A negative trion: a lower bound from the local energy, built term by term

Particles 1, 2 and 3 move with masses 1, 1 and 1.25 and charges −1, −1 and 1, and their centre of mass is at rest. The distances of 1 and 2 from 3 are a and b, and from each other u. Throughout, ∇² stands for Σ∇ᵢ²/mᵢ and ∇f·∇g for Σ∇ᵢf·∇ᵢg/mᵢ, summed over the moving particles. E is the ground-state energy. In units with ħ = 1, in which the Coulomb energy of unit charges at unit distance is 1,
  H = −∇²/2 + V, with V = −1/a − 1/b + 1/u.
A large variational calculation gives E ≈ −0.29067 (computed), and the continuum starts at −5/18. The task is to prove a lower bound without a basis set.

The configurations are |a − b| ≤ u ≤ a + b. The cosines of the triangle's angles at 1, 2 and 3 are c₁ = (a² + u² − b²)/(2au), c₂ = (b² + u² − a²)/(2bu) and c = (a² + b² − u²)/(2ab). The lowest state is unique and has no nodes, so it is a function of a, b and u that is symmetric in a and b. With Δ = ∇²,
  |∇a|² = 9/5, |∇b|² = 9/5, |∇u|² = 2, ∇a·∇b = 4c/5, ∇a·∇u = c₁, ∇b·∇u = c₂, Δa = 18/(5a), Δb = 18/(5b), Δu = 4/u.

The local energy of φ = exp(−S) is
  W = Hφ/φ = V + ΔS/2 − |∇S|²/2.
For any state ψ of this form, integration by parts gives ⟨ψ|H − W|ψ⟩ = ∫|∇ψ − ψ∇φ/φ|²/2 ≥ 0, so E ≥ inf W (Barta's inequality). Here S must be finite inside the region. It may have cusps, but no kink across a surface, which would add a delta function to W. W is concave in the coefficients of S, so optimizing them is a convex problem with one constraint for each configuration, and only a few constraints are active. Adding a multiple of f to S changes W at the rate Δf/2 − ∇S·∇f. It can raise the best bound by at most its coefficient times the sum of these rates, weighted by the active constraints' Lagrange multipliers. Limits are for ε → 0⁺. Where W diverges, the constraint is that its leading coefficient is not negative, and the rates are those of that coefficient. The rates use the printed coefficients. Multipliers and optimized values are only computed. The multipliers add up to 1, apart from those where W diverges, and negligible ones are left out. “Proved” means that W ≥ the bound, with its denominators cleared, was verified rigorously for all configurations by Bernstein subdivision. Proved bounds are rounded down, and the gaps and their percentages come from the bounds and E as printed.

Start with S = α(a + b) + βu, for which
  W = (9α − 5)/(5a) + (9α − 5)/(5b) + (2β + 1)/u − 9α²/5 − β² − 4α²c/5 − αβc₁ − αβc₂.
With β = 0 and α = 0.56, E ≥ −0.82 is proved, which leaves a gap of 0.53 to the computed E.
At the optimum, the active constraints are:
  (1) a = 1/ε + 5, b = 5, u = 1/ε (particle 1 far away, in line on the same side of 3): W → −2.6α² − β² + 0.36α − 0.2, multiplier 1
  (2) a = 5 + ε, b = ε, u = 5 (particle 2 at 3, in line on the same side of 3): εW → 9α/5 − 1, multiplier 1.4
Constraint (1) lies on a = 1/ε + b, u = 1/ε, where
  W → (9α − 5)/(5b) − 13α²/5 − β².

Each new term comes from a scan of simple ones, with constants sized from the variational wave function. Every candidate in turn is added, with all the coefficients roughly optimized, and one is picked by how much of the gap it closes, with a penalty for a long Δf. The other candidates shown are sampled afterwards, favouring those that gain, but leaving out any that beat it or nearly tie. Pairs of the candidates shown are tried too, though some may be skipped. A pair is kept only if it looks clearly better than those tried that include the term picked and have no tiny coefficient. The search also tries dropping a term that it added earlier, or changing any constant in it. These tries are reported only when they are adopted.

Round 1. About 110 candidates are tried for a term γf, including these:
  f = abu/(50 + a + b + u)³.
  f = ln(5 + a) + ln(5 + b), Δf = 18/(5a(5 + a)) − 9/(5(5 + a)²) + 18/(5b(5 + b)) − 9/(5(5 + b)²).
  f = (a − b)²/(3 + u), Δf = 36(a − b)/(5a(3 + u)) − 36(a − b)/(5b(3 + u)) + 4(9 − 4c)/(5(3 + u)) − 4(a − b)²/(u(3 + u)²) + 4(a − b)(c₂ − c₁)/(3 + u)² + 4(a − b)²/(3 + u)³.
  f = (a − b)²/(10 + u), Δf = 36(a − b)/(5a(10 + u)) − 36(a − b)/(5b(10 + u)) + 4(9 − 4c)/(5(10 + u)) − 4(a − b)²/(u(10 + u)²) + 4(a − b)(c₂ − c₁)/(10 + u)² + 4(a − b)²/(10 + u)³.
Two more from the sample are left out, because their weighted sums of rates are unreliable.
With all the coefficients optimized again:
  f | rates at (1), (2) | weighted sum | best γ | bound
  abu/(50 + a + b + u)³ | 0, 0.00021 | 0.00029 | no gain (meaning under about 1% of what is left to gain)
  ln(5 + a) + ln(5 + b) | −0.12, 0.36 | 0.38 | 3.4 | −0.43
  (a − b)²/(3 + u) | −0.72, −2.3 | −3.9 | no gain
  (a − b)²/(10 + u) | −0.72, −1.2 | −2.4 | no gain
Keep ln(5 + a) + ln(5 + b), so that S = α(a + b) + βu + γ(ln(5 + a) + ln(5 + b)).
With γ = 3.4, β = 0.1 and α = −0.002, E ≥ −0.428 is proved, which leaves a gap of 0.14.
At the optimum, the active constraints are:
  (1) a = 7.47, b = 1.11, u = 6.36 (in line on the same side of 3): multiplier 0.67
  (2) a = 1/ε + 1.25, b = 1.25, u = 1/ε + 2.5 (particle 1 far away, in line on opposite sides of 3): W → −α² − 2αβ − 0.16αγ − β² − 0.16βγ − 0.02304γ² + 1.44α + 0.20736γ − 0.8, multiplier 0.33
Constraint (1) lies on a = b + ℓ, u = ℓ for some ℓ, where
  W = (9α − 5)/(5b) + (2β + 1)/ℓ + 9γ/(5b(5 + b)) − 9γ/(10(5 + b)²) + 9γ/(5(5 + b + ℓ)(b + ℓ)) − 9γ/(10(5 + b + ℓ)²) + (9α − 5)/(5(b + ℓ)) − (β − 0.5γ/(5 + b) + 0.5γ/(5 + b + ℓ))² − 13(2α + γ/(5 + b) + γ/(5 + b + ℓ))²/20.

Round 2. About 110 candidates are tried for a term δf, including these:
  f = (b − u)/(5 + a) + (a − u)/(5 + b).
  f = (a − b)²/(30 + a + b)³, Δf = 36(a − b)/(5a(30 + a + b)³) − 36(a − b)/(5b(30 + a + b)³) + 4(9 − 4c)/(5(30 + a + b)³) − 54(a − b)²/(5a(30 + a + b)⁴) − 54(a − b)²/(5b(30 + a + b)⁴) + 24(9 + 4c)(a − b)²/(5(30 + a + b)⁵).
  f = ab/(a + b + u), Δf = 18a/(5b(a + b + u)) + 18b/(5a(a + b + u)) + 8c/(5(a + b + u)) − 2a(18 + 4c + 5c₂)/(5(a + b + u)²) − 4ab/(u(a + b + u)²) − 2b(18 + 4c + 5c₁)/(5(a + b + u)²) + 4ab(14 + 4c + 5c₁ + 5c₂)/(5(a + b + u)³).
  f = u²/(50 + a + b + u), Δf = 12/(50 + a + b + u) − 18u²/(5a(50 + a + b + u)²) − 18u²/(5b(50 + a + b + u)²) − 4u(3 + c₁ + c₂)/(50 + a + b + u)² + 4u²(14 + 4c + 5c₁ + 5c₂)/(5(50 + a + b + u)³).
  f = u²/(a + b), Δf = 12/(a + b) − 18u²/(5a(a + b)²) − 18u²/(5b(a + b)²) − 4u(c₁ + c₂)/(a + b)² + 4u²(9 + 4c)/(5(a + b)³).
With all the coefficients optimized again:
  f | rates at (1), (2) | weighted sum | best δ | bound
  (b − u)/(5 + a) + (a − u)/(5 + b) | −0.27, 0.22 | −0.11 | −0.77 | −0.371
  (a − b)²/(30 + a + b)³ | −0.00022, 0 | −0.00015 | −470 | −0.389
  ab/(a + b + u) | 0.19, 0.18 | 0.19 | 0.54 | −0.358
  u²/(50 + a + b + u) | 0.10, −0.73 | −0.17 | −0.12 | −0.417
  u²/(a + b) | 1.3, −2.2 | 0.15 | 0.065 | −0.422
Keep ab/(a + b + u), so that S = α(a + b) + βu + γ(ln(5 + a) + ln(5 + b)) + δab/(a + b + u).
With δ = 0.54, γ = 1.7, β = 0.09 and α = 0.07, E ≥ −0.36 is proved, which leaves a gap of 0.069.
At the optimum, the active constraints are:
  (1) a = 8.61, b = 1.59, u = 7.98 (62° apart as seen from 3): multiplier 0.79
  (2) a = 1.5, b = 1.5, u = 3 (in line on opposite sides of 3): multiplier 0.21
Constraint (2) lies on a = 0.5u, b = 0.5u, where
  W = (288α + 80β + 23δ − 120)/(40u) + 36γ/(5u(5 + 0.5u)) − 9γ/(5(5 + 0.5u)²) − (α + β + δ/8 + γ/(5 + 0.5u))².

Round 3. About 110 candidates are tried for a term ηf, including these:
  f = b(a − u)/(5 + a + u) + a(b − u)/(5 + b + u).
  f = ln(50 + a²) + ln(50 + b²), Δf = 54/(5(50 + a²)) − 36a²/(5(50 + a²)²) + 54/(5(50 + b²)) − 36b²/(5(50 + b²)²).
  f = a²/(20 + a) + b²/(20 + b), Δf = 54/(5(20 + a)) − 54a/(5(20 + a)²) + 18a²/(5(20 + a)³) + 54/(5(20 + b)) − 54b/(5(20 + b)²) + 18b²/(5(20 + b)³).
  f = (a − b)²/(3 + u).
  f = ln(10 + a²) + ln(10 + b²), Δf = 54/(5(10 + a²)) − 36a²/(5(10 + a²)²) + 54/(5(10 + b²)) − 36b²/(5(10 + b²)²).
  f = a²/(5 + a + b + u) + b²/(5 + a + b + u).
With all the coefficients optimized again:
  f | rates at (1), (2) | weighted sum | best η | bound
  b(a − u)/(5 + a + u) + a(b − u)/(5 + b + u) | 0.18, −0.28 | 0.083 | 0.045 | −0.356
  ln(50 + a²) + ln(50 + b²) | −0.0329, 0.145 | 0.0045 | 0.29 | −0.357
  a²/(20 + a) + b²/(20 + b) | −0.13, 0.34 | −0.031 | −0.48 | −0.349
  (a − b)²/(3 + u) | −0.52, 0.87 | −0.23 | −0.056 | −0.348
  ln(10 + a²) + ln(10 + b²) | −0.011, 0.53 | 0.10 | 0.28 | −0.343
  a²/(5 + a + b + u) + b²/(5 + a + b + u) | −0.20, 0.60 | −0.032 | −0.27 | −0.353
Keep ln(10 + a²) + ln(10 + b²), so that S = α(a + b) + βu + γ(ln(5 + a) + ln(5 + b)) + δab/(a + b + u) + η(ln(10 + a²) + ln(10 + b²)).
With η = 0.3, δ = 0.42, γ = 1.8, β = 0.07 and α = 0.004, E ≥ −0.345 is proved, which leaves a gap of 0.054.
At the optimum, the active constraints are:
  (1) a = 6.65, b = 1.52, u = 6.18 (66° apart as seen from 3): multiplier 0.85
  (2) a = 1/ε + 2.3, b = 2.3, u = 1/ε + 4.6 (particle 1 far away, in line on opposite sides of 3): multiplier 0.15
  (3) a = 0.5ε, b = 0.5ε, u = ε (both at 3, in line on opposite sides of 3): εW → 7.2α + 2β + 1.44γ + 0.575δ − 3, multiplier 0.028
Constraint (2) lies on a = 1/ε + 0.5ℓ, b = 0.5ℓ, u = 1/ε + ℓ for some ℓ, where
  W → (18α + 9δ − 10)/(5ℓ) + 27η/(5(10 + 0.25ℓ²)) − 9ηℓ²/(10(10 + 0.25ℓ²)²) + 18γ/(5ℓ(5 + 0.5ℓ)) − 9γ/(10(5 + 0.5ℓ)²) − (α + β + 0.25δ + 0.5ηℓ/(10 + 0.25ℓ²) + 0.5γ/(5 + 0.5ℓ))² − 13(0.5δ + ηℓ/(10 + 0.25ℓ²) + γ/(5 + 0.5ℓ))²/20.

Round 4. About 110 candidates are tried for a term ζf, including these:
  f = (b − u)²/(2 + a) + (a − u)²/(2 + b).
  f = 1/(3 + a + b), Δf = −18/(5a(3 + a + b)²) − 18/(5b(3 + a + b)²) + 4(9 + 4c)/(5(3 + a + b)³).
  f = ln(50 + a²) + ln(50 + b²).
  f = 1/(30 + a + b), Δf = −18/(5a(30 + a + b)²) − 18/(5b(30 + a + b)²) + 4(9 + 4c)/(5(30 + a + b)³).
  f = 1/(5 + a + b + u), Δf = −18/(5a(5 + a + b + u)²) − 18/(5b(5 + a + b + u)²) − 4/(u(5 + a + b + u)²) + 4(14 + 4c + 5c₁ + 5c₂)/(5(5 + a + b + u)³).
One more from the sample is left out, because its weighted sum of rates is unreliable.
With all the coefficients optimized again:
  f | rates at (1), (2), (3) | weighted sum | best ζ | bound
  (b − u)²/(2 + a) + (a − u)²/(2 + b) | 0.86, −2.2, 0 | 0.40 | 0.0035 | −0.342
  1/(3 + a + b) | 0.0051, 0, −0.8 | −0.018 | −2.1 | −0.330
  ln(50 + a²) + ln(50 + b²) | −0.016, 0.0034, 0 | −0.013 | −0.66 | −0.340
  1/(30 + a + b) | 0.00025, 0, −0.008 | −0.000012 | no gain
  1/(5 + a + b + u) | 0.0015, 0, −0.37 | −0.0091 | −3.1 | −0.334
Keep 1/(3 + a + b), so that S = α(a + b) + βu + γ(ln(5 + a) + ln(5 + b)) + δab/(a + b + u) + η(ln(10 + a²) + ln(10 + b²)) + ζ/(3 + a + b).
With ζ = −2, η = 0.26, δ = 0.69, γ = 0.8, β = 0.076 and α = 0.051, E ≥ −0.332 is proved, which leaves a gap of 0.041.

So far, S = 0.051(a + b) + 0.076u + 0.8(ln(5 + a) + ln(5 + b)) + 0.69ab/(a + b + u) + 0.26(ln(10 + a²) + ln(10 + b²)) − 2/(3 + a + b)
gives E ≥ −0.332. The gap is 7.8% of the first one, and 320% of the binding energy. Optimized, all the terms give −0.330, and leaving out one that was added earlier would give:
  without ln(5 + a) + ln(5 + b): −0.346
  without ab/(a + b + u): −0.403
  without ln(10 + a²) + ln(10 + b²): −0.350

The search went further. Those steps are left out, as each gained little or was not proved, but they did lead to a better bound. The best one proved is E ≥ −0.326, which leaves a gap of 0.035, and comes from
  S = 0.085(a + b) − 0.306u + 0.5(ln(5 + a) + ln(5 + b)) + 0.75ab/(a + b + u) + 0.13(ln(10 + a²) + ln(10 + b²)) − 3/(3 + a + b) + 0.4u²/(3 + u).